Fermions at fillings 3/8, 1/2 and 2/3 of the lowest Landau level, with V₁ = 1, V₃ = 0.1 and V₅ = 0.2

Spin-polarized fermions on the infinite plane are confined to the lowest Landau level, with ν particles per flux quantum. A pair with relative angular momentum m costs Vₘ, with V₁ = 1, V₃ = 0.1 and V₅ = 0.2, and all others zero. We bound e, the least energy per particle, in this projected model.

Bounds are rounded outwards: lower ones down, and upper ones (the trial states' energies) up. Gaps and percentages come from the printed numbers.

The guiding centres Rⱼ have a structure factor s = ⟨|Σⱼ exp(ik·Rⱼ)|²⟩/N ≥ 0, averaged over angles and without the mean density's peak. Write x = k² and [f] = ∫s f exp(−x/2) dx. A particle has on average aₘ = 2ν − 2(−1)ᵐ + [Lₘ] ≥ 0 partners of relative angular momentum m, with Laguerre's Lₘ(x). The statistics make aₘ = 0 for even m. Pairs of holes can't be negative in number either, so aₘ ≥ 8 − 4/ν for odd m. With U = L₁ + 0.1L₃ + 0.2L₅ = 13/10 − (23/10)x + (23/20)x² − (7/20)x³ + (1/24)x⁴ − (1/600)x⁵, e = ½ΣVₘaₘ = 1.3ν + 1.3 + [U]/2. Since s ≥ 0, any W ≤ U has [W] ≤ [U]. A certificate is a W whose moment the constraints bound from below. Interval arithmetic proves each inequality for all x > 0.

Those are the pair constraints. For three-fermion operators O, ⟨O†O + OO†⟩ ≥ 0 gives matrix conditions on the same unknowns. T2 is for a pair with odd m and a hole with angular momentum j about it, up to some m + j. Its diagonal is aₘ/4 + [ψ] ≥ 1, where ψ = 2(i!/(i + l)!) xˡ Lᵢ⁽ˡ⁾(x)² exp(−x/2), i = min(m, j) and l = |m − j|. T1 is for three particles, up to some total angular momentum, and starts with 3a₁ + a₃ ≥ 16 − 16/(3ν).

ν = 3/8.
W = −0.438L₀ + 0.724L₁ − 0.19L₂ − 0.069L₄ + 0.16L₅ − 0.018L₆ = 0.169 − 0.76x + 0.726x²/2 − 0.964x³/6 + 0.461x⁴/24 − 0.052x⁵/120 − 0.018x⁶/720 ≤ U

x | 0.5 | 1 | 2.3 | 4 | 5.6 | 7 | 10 | 16.9
U | 0.396 | −0.160 | −1.106 | −2.940 | −5.183 | −6.470 | −6.700 | −297
W | −0.139 | −0.370 | −1.108 | −2.974 | −5.186 | −6.578 | −8.048 | −297

So [W] = −3.198 − 0.338ν + 0.724a₁ + 0.16a₅, and e ≥ 1.7875 − 1.662375 = 0.125125.

ν = 1/2. Use T2 for m = 1 and j = 4, with ψ = (1/12)x³(4 − x)² exp(−x/2). The optimum with pair constraints alone violates it, with a₁/4 + [ψ] = 0.478.
W = −1.6L₀ + 0.2675L₁ − 0.74L₂ + 0.06L₃ − 0.18L₄ − 0.09L₆ + 0.35ψ = −2.2825 + 2.2925x − 2.99x²/2 + 2.46x³/6 − 1.53x⁴/24 + 0.54x⁵/120 − 0.09x⁶/720 + 0.35ψ ≤ U

x | 0.5 | 1 | 2.4 | 5 | 7 | 10 | 18.9
U | 0.396 | −0.160 | −1.185 | −4.367 | −6.470 | −6.700 | −697
W | −1.428 | −0.975 | −1.194 | −4.380 | −8.279 | −24.28 | −701

So [W] = −2.9225 + 0.35(a₁/4 + [ψ] − 1) + 0.06(3a₁ + a₃ − 16/3), and e ≥ 1.95 − 1.46125 = 0.48875.

ν = 2/3.
W = −0.56L₀ + 0.7L₁ − 0.2L₂ − 0.05L₄ + 0.2L₅ = 0.09 − 1.1x + 1.5x²/2 − 1.8x³/6 + 0.95x⁴/24 − 0.2x⁵/120 ≤ U

x | 0.5 | 1 | 2.5 | 4 | 7 | 9.5 | 15
U | 0.396 | −0.160 | −1.266 | −2.940 | −6.470 | −6.430 | −112
W | −0.308 | −0.522 | −1.277 | −3.083 | −6.732 | −6.440 | −122

So [W] = −1.74 + 0.7(a₁ − 2) + 0.2(a₅ − 2), and e ≥ 13/6 − 0.87 = 389/300.

Upper bounds come from Hartree–Fock states. Uniform occupation gives 2νΣVₘ, and each density wave adds its direct energy less its exchange. Laughlin's 1/p state has aₘ = 0 for m < p, so its energy is at most the largest that the constraints then allow. Each crystal starts as named and is iterated towards self-consistency, which changes its pattern where marked. One crystal that converged poorly is left out.

State | ν = 3/8 | ν = 1/2 | ν = 2/3
uniform occupation | 0.975 | 1.300 | 1.734
stripes | 0.599 (period 3.2) | 0.977 (period 3.3) | 1.545 (period 3.2)
triangular Wigner crystal | 0.534 | 0.915 | 1.510 (of holes)
triangular crystal of 2-particle bubbles | 0.721 | 1.009 (partly rearranged) | 1.620 (of holes)
domains of Laughlin's 1/3 and 2/3 | 0.675 | 1.156 | 1.517
triangular crystal of 3-particle bubbles | – | 0.971 (relaxed to another pattern) | 1.715 (of holes)

Optimized lower bounds follow, first from the pair constraints up to a given m, and last with one group of them left out.

Constraints | ν = 3/8 | ν = 1/2 | ν = 2/3 | Time
m ≤ 5 | 0.053 | 0.266 | 1.299 | 0.04 s
m ≤ 7 | 0.126 | 0.428 | 1.340 | 0.04 s
m ≤ 11 | 0.126 | 0.430 | 1.341 | 0.06 s
m ≤ 15 | 0.133 | 0.430 | 1.344 | 0.07 s
m ≤ 19 | 0.134 | 0.433 | 1.344 | 0.1 s
pairs and T1 to 15 | 0.167 | 0.612 | 1.344 | 0.2 s
pairs and T2 to 4 | 0.134 | 0.433 | 1.344 | 0.09 s
pairs and T2 to 10 | 0.170 | 0.651 | 1.351 | 0.4 s
pairs and T1 to 15 and T2 to 16 | 0.231 | 0.700 | 1.366 | 1.6 s
m ≤ 19 without aₘ ≥ 0 | −0.115 | 0.428 | 1.344 | –
m ≤ 19 without hole pairs | – | – | 1.152 | –

With gaps relative to the best trial energy:
At ν = 3/8, 0.231 ≤ e ≤ 0.534 (57%); T1 and T2 close 24% of the gap that pairs leave.
At ν = 1/2, 0.700 ≤ e ≤ 0.915 (23%); T1 and T2 close 55% of the gap that pairs leave.
At ν = 2/3, 1.366 ≤ e ≤ 1.510 (9.5%); T1 and T2 close 13% of the gap that pairs leave.

The first amplitudes at the relaxations' optima are uncertified, and 0 means under 0.0005.

m | 1 | 3 | 5 | 7
ν = 3/8: aₘ with pair constraints | 0 | 2.68 | 0 | 4.10
with T1 and T2 | 0 | 3.04 | 0.79 | 0.71
in the best trial state | 0.46 | 1.80 | 2.13 | 1.34
ν = 1/2: aₘ with pair constraints | 0.24 | 4.67 | 0.81 | 0.14
with T1 and T2 | 0.75 | 3.28 | 1.63 | 1.23
in the best trial state | 1.17 | 2.58 | 1.99 | 1.50
ν = 2/3: aₘ with pair constraints | 2.00 | 2.89 | 2.00 | 4.64
with T1 and T2 | 2.00 | 3.28 | 2.02 | 2.67
in the best trial state | 2.14 | 2.70 | 3.04 | 2.76